Two-electron density-matrix bounds for H₂CAl, (7e, 8o)

The model geometry is planar C2v, with these bond lengths in Å: Al–C 1.98; each C–H 1.10. Angle: H1–C–H2 110°. H is the Coulomb Hamiltonian of 7 electrons in the 8 natural orbitals of a ²B₁ CASSCF/cc-pVDZ solution, with 7 inner orbitals (5 a₁, 1 b₁, 1 b₂) kept full. This finite model is defined by its integrals in double precision, and its lower bounds say nothing about the continuum.

Orbitals (C2v labels; main atomic weights):
1 (a₁): σ(C–H); H 1s 45%, C 2p 31%
2 (b₂): σ(C–H); C 2p 55%, H 1s 44%
3 (a₁): on Al; Al 3s 76%, Al 3p 21%
4 (b₁): C 2pπ
5 (b₂): Al 3p
6 (b₁): Al 3pπ
7 (a₁): σ*(C–H); H 1s 53%, C 2s 27%
8 (b₂): σ*(C–H); H 1s 54%, C 2p 42%

The determinant Φ with occupations |22210000⟩ and unpaired spins up lies at −280.8778 hartree. E is H's lowest doublet eigenvalue, in millihartree (mEh) from there, and −E will be called the correlation energy. How closely does each positivity condition bound E, and what does it forbid?

Energy bounds are rounded outwards (lower ones down, upper ones up). The gaps and percentages that follow come from the printed numbers, and are rounded down where marked ≥.

⟨H⟩ is linear in the one- and two-electron density matrices (the moments), so its minimum under conditions that every state obeys is a lower bound, here certified in interval arithmetic. The minimizing moments are called the optimum. With annihilators a, occupations n = a†a and their total N, ⟨B†B⟩ ≥ 0 for any linear combination B of monomials aa (D), a†a† (Q) or a†a (G). For aaa (T1) or a†aa (T2), the three-electron terms cancel in ⟨B†B + BB†⟩ ≥ 0. With S_z = S = 1/2, the sum rules are ⟨X(N↑ − 4)⟩ = ⟨X(N↓ − 3)⟩ = ⟨XS₊⟩ = 0 for X = 1 or a†a. They fix 6 ↑↑, 12 ↑↓ and 3 ↓↓ electron pairs, and 6, 20 and 10 hole pairs. The 840 distinct moments fill blocks of these sizes.
operators | A₁ | A₂ | B₁ | B₂
D, Q, ΔS_z = 0 | 22 | 12 | 12 | 18
D, Q, ΔS_z = ±1 | 7 | 6 | 6 | 9
G, ΔS_z = 0 | 44 | 24 | 24 | 36
G, ΔS_z = ±1 | 22 | 12 | 12 | 18
T1, ΔS_z = ±1/2 | 60 | 54 | 50 | 60
T1, ΔS_z = ±3/2 | 13 | 18 | 12 | 13
T2, ΔS_z = ±1/2 | 204 | 162 | 166 | 204
T2, ΔS_z = ±3/2 | 60 | 54 | 50 | 60

H couples Φ by V = 83 mEh to a function with occupations |22012000⟩ that lies Δ = 386 above it, so those two alone reach about Δ/2 − √(V² + Δ²/4) = −17. Full CI (580 ²B₁ functions) gives a state Ψ with the leading weights |22210000⟩ 0.916, |22012000⟩ 0.033, |22010200⟩ 0.027, |11210011⟩ 0.0072, |20210002⟩ 0.0041, |02210020⟩ 0.0036 and occupations 1.981, 1.979, 1.872, 1.002, 0.068, 0.058, 0.021, 0.019. Ψ proves E ≤ −66.9903 and is numerically exact, so a lower bound's gap to that is its own slack. Among cheaper upper bounds, CISD (74 functions) gives −63.8, CISDT (244 functions) gives −64.1 and CISDTQ (454 functions) gives −66.959, with excitations counted by orbital occupations.

In the ladder, Pauli caps each spin orbital at one electron. An eigenvalue is the least value of a condition's mean square over B with coefficients of norm 1, and the last column has those below −10⁻⁵ of the next two conditions, at each optimum.
conditions | E ≥ | gap | gap over −E | seconds | eigenvalues
D | −2354 | 2287.0097 | 3414% | 0.4 | Q −2.5, G −8.8
D+Pauli | −1695 | 1628.0097 | 2430% | 0.4 | Q −1.0, G −4.2
DQ | −376 | 309.0097 | 461% | 0.4 | G −1.4, T1 −0.48
DG | −72.30 | 5.3097 | 7.9% | 0.6 | Q −0.015, T1 −0.013
DQG | −71.03 | 4.0397 | 6.0% | 0.6 | T1 −0.0079, T2 −0.014
DQG+T1 | −67.848 | 0.8577 | 1.3% | 1.2 | T2 −0.0059
DQG+T2 | −67.0330 | 0.0427 | 0.064% | 8.1 | –
DQG+T1+T2 | −67.0327 | 0.0424 | 0.063% | 11 | –

D alone lets orbital 3 [on Al] hold 3.48 electrons, and Pauli closes 29% of the D gap.

The D+Pauli optimum violates Q, for example on orbital 3 [on Al]. For B = a†₃↑a†₃↓, B†B = (1−n₃↑)(1−n₃↓) = 1 − n₃↑ − n₃↓ + n₃↑n₃↓ has the mean 0.064 in Ψ, but −0.992 in that optimum. In all, Q closes 81% of the D+Pauli gap. Imposing this inequality alone gives E ≥ −1516, or 14% of the gain from Q.

The DQ optimum violates G, for example on orbitals 1, 2 [σ(C–H)], 3 [on Al] and 5 [Al 3p]. Take B₁ = a†₁↑a₅↓ and B₂ = a†₂↑a₃↓.
rounded mean of | Ψ | DQ
B₁†B₁ = (1−n₁↑)n₅↓ = n₅↓ − n₁↑n₅↓ | 0.000 | 0.098
B₂†B₂ = (1−n₂↑)n₃↓ = n₃↓ − n₂↑n₃↓ | 0.010 | −0.040
B₁†B₂ = a†₅↓a₁↑a†₂↑a₃↓ = −a†₂↑a†₅↓a₃↓a₁↑ | 0.000 | 0.296
The last column's −0.040 for B₂ is already impossible, and the cross term makes it worse. For B = B₁ − B₂, ⟨B†B⟩ = 0.098 − 0.040 − 2×0.296 = −0.534, against 0.010 in Ψ. In all, G closes 99% of the DQ gap. Imposing this 2×2 block alone gains next to nothing. All of G on these 4 orbitals gives E ≥ −358, or 5.9% of the gain from G.

The DG optimum violates Q, for example on orbitals 1 [σ(C–H)], 4 [C 2pπ], 6 [Al 3pπ] and 7 [σ*(C–H)]. Take B₁ = a†₇↑a†₇↓, B₂ = a†₄↓a†₆↑ and B₃ = a†₁↑a†₁↓.
rounded mean of | Ψ | DG
B₁†B₁ = (1−n₇↑)(1−n₇↓) = 1 − n₇↑ − n₇↓ + n₇↑n₇↓ | 0.984 | 0.986
B₂†B₂ = (1−n₄↓)(1−n₆↑) = 1 − n₄↓ − n₆↑ + n₄↓n₆↑ | 0.968 | 0.961
B₃†B₃ = (1−n₁↑)(1−n₁↓) = 1 − n₁↑ − n₁↓ + n₁↑n₁↓ | 0.005 | 0.005
B₁†B₂ = a₇↓a₇↑a†₄↓a†₆↑ = a†₄↓a†₆↑a₇↓a₇↑ | −0.001 | −0.006
B₁†B₃ = a₇↓a₇↑a†₁↑a†₁↓ = a†₁↑a†₁↓a₇↓a₇↑ | −0.062 | −0.076
B₂†B₃ = a₆↑a₄↓a†₁↑a†₁↓ = a†₁↑a†₁↓a₆↑a₄↓ | 0.008 | 0.060
For B = B₁ − B₂ + 10B₃, the last column gives ⟨B†B⟩ = 0.986 + 0.961 + 100×0.005 + 2×0.006 − 20×0.076 − 20×0.060 = −0.261, against 1.054 in Ψ. In all, Q closes 24% of the DG gap. Imposing this 3×3 block alone gives E ≥ −71.95, or 28% of the gain from Q. All of Q on these 4 orbitals gives E ≥ −71.85, or 35% of that gain.

The DQG optimum violates T1, for example on orbitals 2 [σ(C–H)], 3 [on Al] and 5 [Al 3p]. Take B₁ = a₃↓a₃↑a₂↑ and B₂ = a₅↓a₅↑a₂↑ (braces are anticommutators).
rounded mean of | Ψ | DQG
{B₁†, B₁} = n₂↑n₃↑n₃↓ + (1−n₂↑)(1−n₃↑)(1−n₃↓) = 1 − n₂↑ − n₃↑ − n₃↓ + n₂↑n₃↑ + n₂↑n₃↓ + n₃↑n₃↓ | 0.927 | 0.934
{B₂†, B₂} = n₂↑n₅↑n₅↓ + (1−n₂↑)(1−n₅↑)(1−n₅↓) | 0.044 | 0.029
{B₁†, B₂} = [n₂↑ + (1−n₂↑)]a†₃↑a†₃↓a₅↓a₅↑ = a†₃↑a†₃↓a₅↓a₅↑ | −0.178 | −0.178
In the last column the cross term's size exceeds the Cauchy–Schwarz limit √(0.934×0.029) = 0.165. For B = B₁ + 5B₂, ⟨B†B + BB†⟩ = 0.934 + 25×0.029 − 10×0.178 = −0.121, against 0.247 in Ψ. In all, T1 closes 79% of the DQG gap. Imposing this 2×2 block alone gains next to nothing. All of T1 on these 3 orbitals gains next to nothing.

The DQG optimum violates T2, for example on orbitals 2 [σ(C–H)], 3 [on Al] and 5 [Al 3p]. Take B₁ = a†₅↓a₃↓a₂↓ and B₂ = a†₃↑a₅↑a₂↓.
rounded mean of | Ψ | DQG
{B₁†, B₁} = n₂↓n₃↓(1−n₅↓) + (1−n₂↓)(1−n₃↓)n₅↓ = n₅↓ + n₂↓n₃↓ − n₂↓n₅↓ − n₃↓n₅↓ | 0.926 | 0.932
{B₂†, B₂} = n₂↓(1−n₃↑)n₅↑ + (1−n₂↓)n₃↑(1−n₅↑) | 0.044 | 0.027
{B₁†, B₂} = [n₂↓ + (1−n₂↓)]a†₃↑a†₃↓a₅↓a₅↑ = a†₃↑a†₃↓a₅↓a₅↑ | −0.178 | −0.178
In the last column the cross term's size exceeds the Cauchy–Schwarz limit √(0.932×0.027) = 0.159. For B = B₁ + 5B₂, ⟨B†B + BB†⟩ = 0.932 + 25×0.027 − 10×0.178 = −0.173, against 0.246 in Ψ. In all, T2 closes 99% of the DQG gap. Imposing this 2×2 block alone gives E ≥ −71.01, or 0.5% of the gain from T2. All of T2 on these 3 orbitals gives E ≥ −70.98, or 1.3% of that gain.

The DQG+T1 optimum violates T2, for example on orbitals 6 [Al 3pπ] and 8 [σ*(C–H)]. For B = a†₆↓a₈↑a₆↑, {B†, B} = n₆↑(1−n₆↓)n₈↑ + (1−n₆↑)n₆↓(1−n₈↑) = n₆↓ − n₆↑n₆↓ + n₆↑n₈↑ − n₆↓n₈↑ has the mean 0.0002 in Ψ, but −0.0008 in that optimum. In all, T2 closes 95% of the DQG+T1 gap. Imposing this inequality alone gains next to nothing. All of T2 on these 2 orbitals gains next to nothing.

The optima's moments, here and above, are uncertified. In this selection, n with no arrow counts both spins, and S is an orbital's spin.
rounded mean of | Ψ | DQG+T1+T2 | DQG+T1 | DQG | DQ
n₁ | 1.981 | 1.981 | 1.980 | 1.978 | 1.604
n₂ | 1.979 | 1.979 | 1.977 | 1.977 | 1.387
n₃ | 1.872 | 1.872 | 1.871 | 1.867 | 1.001
n₄ | 1.002 | 1.002 | 1.003 | 1.001 | 0.936
n₅ | 0.068 | 0.068 | 0.069 | 0.071 | 0.726
n₆ | 0.058 | 0.058 | 0.058 | 0.061 | 0.748
n₇ | 0.021 | 0.021 | 0.022 | 0.023 | 0.343
n₈ | 0.019 | 0.019 | 0.020 | 0.021 | 0.255
a†₅↑a†₅↓a₃↓a₃↑ | −0.178 | −0.178 | −0.178 | −0.178 | 0.002
a†₆↑a†₆↓a₃↓a₃↑ | −0.159 | −0.159 | −0.159 | −0.159 | −0.001
a†₈↑a†₈↓a₂↓a₂↑ | −0.066 | −0.066 | −0.067 | −0.074 | −0.093
S₇·S₈ | −0.005 | −0.005 | −0.005 | −0.005 | 0.010

So −67.0327 ≤ E ≤ −66.9903. CISD provably holds at least 63.8/71.03 ≥ 89.8% of the correlation energy by DQG, and 63.8/67.0327 ≥ 95.1% by DQG+T1+T2.